A stack of two layers of electrons

Fermions with the Coulomb interaction fill parallel planes, each with density 1/(πr_s²) and a neutralizing background in that plane, with no tunnelling. In Hartree units, we bound the ground-state energy per particle, ε, for d = 1, 3 and 4.

Layer | Height z | Charge | r_s | Flavours | Principal masses
1 | 0 | −1 | 3 | 2 | 1, 9
2 | d | −1 | 2 | 2 | 2, 8

Bounds on ε are rounded outwards (lower ones down, upper ones up). Gaps and the trial's gain come from the printed numbers.

A layer with ν flavours has kinetic energy at least t = 1/(ν m r_s²), and its Fermi sea has the exchange energy −8/(3π√ν r_s), with m the masses' geometric mean and exchange reduced by the ellipse. From above, each layer is independently a sea, a polarized sea or a crystal (a polarized determinant of Gaussians on a triangular lattice). Let x be its share of the particles.

Layer | Share x | t | Exchange | Best state | Kinetic | Potential
1 | 4/13 | 0.0185 | −0.186 | crystal | 0.0777 | −0.3056
2 | 9/13 | 0.0312 | −0.291 | crystal | 0.0991 | −0.4591
So Σxt = 0.0273 and ε ≤ −0.319.

From below (Onsager, Lieb–Narnhofer), smear each charge of layer i, and its background, over a ball of radius Rᵢ, and let zᵢⱼ be the layers' distances. By Newton's theorem that can only lower repulsion. The smeared energy is positive, once the self-energies 3x/(5R) are added. A sheet's potential is −2πn|z|, so unsmearing the backgrounds costs xᵢ⟨|zᵢⱼ + h − h′| − zᵢⱼ⟩/r_s,j² for each ordered pair of layers, h and h′ being heights in their balls. Within a layer that's 18xR/(35r_s²). For hollow shells 3/5 and 18/35 become 1/2 and 2/3.

d = 1 | 1 | 2
R | 1.98 | 1.88
R/r_s | 0.66 | 0.94
self-energy | 0.0932 | 0.2209
own background | 0.0348 | 0.1673
The overlap 1–2 (1.98 + 1.88 > 1) costs 0.0445. So ε ≥ 0.0273 − 0.3141 − 0.2021 − 0.0445, which certifies −0.534.

d = 3 | 1 | 2
R | 2.8 | 2.1
R/r_s | 0.93 | 1.1
self-energy | 0.0659 | 0.1978
own background | 0.0492 | 0.1869
The overlap 1–2 (2.8 + 2.1 > 3) costs 0.0031. So ε ≥ 0.0273 − 0.2637 − 0.2361 − 0.0031, which certifies −0.476.

d = 4 | 1 | 2
R | 3.1 | 2.1
R/r_s | 1.0 | 1.1
self-energy | 0.0596 | 0.1978
own background | 0.0545 | 0.1869
The overlap 1–2 (3.1 + 2.1 > 4) costs 0.0003. So ε ≥ 0.0273 − 0.2574 − 0.2414 − 0.0003, which certifies −0.472.

ε ≥ | d = 1 | d = 3 | d = 4
equal shells | −0.559 (R = 1.53) | −0.500 (R = 1.84) | −0.499 (R = 1.9)
unequal shells | −0.559 | −0.495 | −0.491
unequal balls | −0.534 | −0.476 | −0.472
best gap/0.346, the trial's gain over Σxt | 62% | 45% | 44%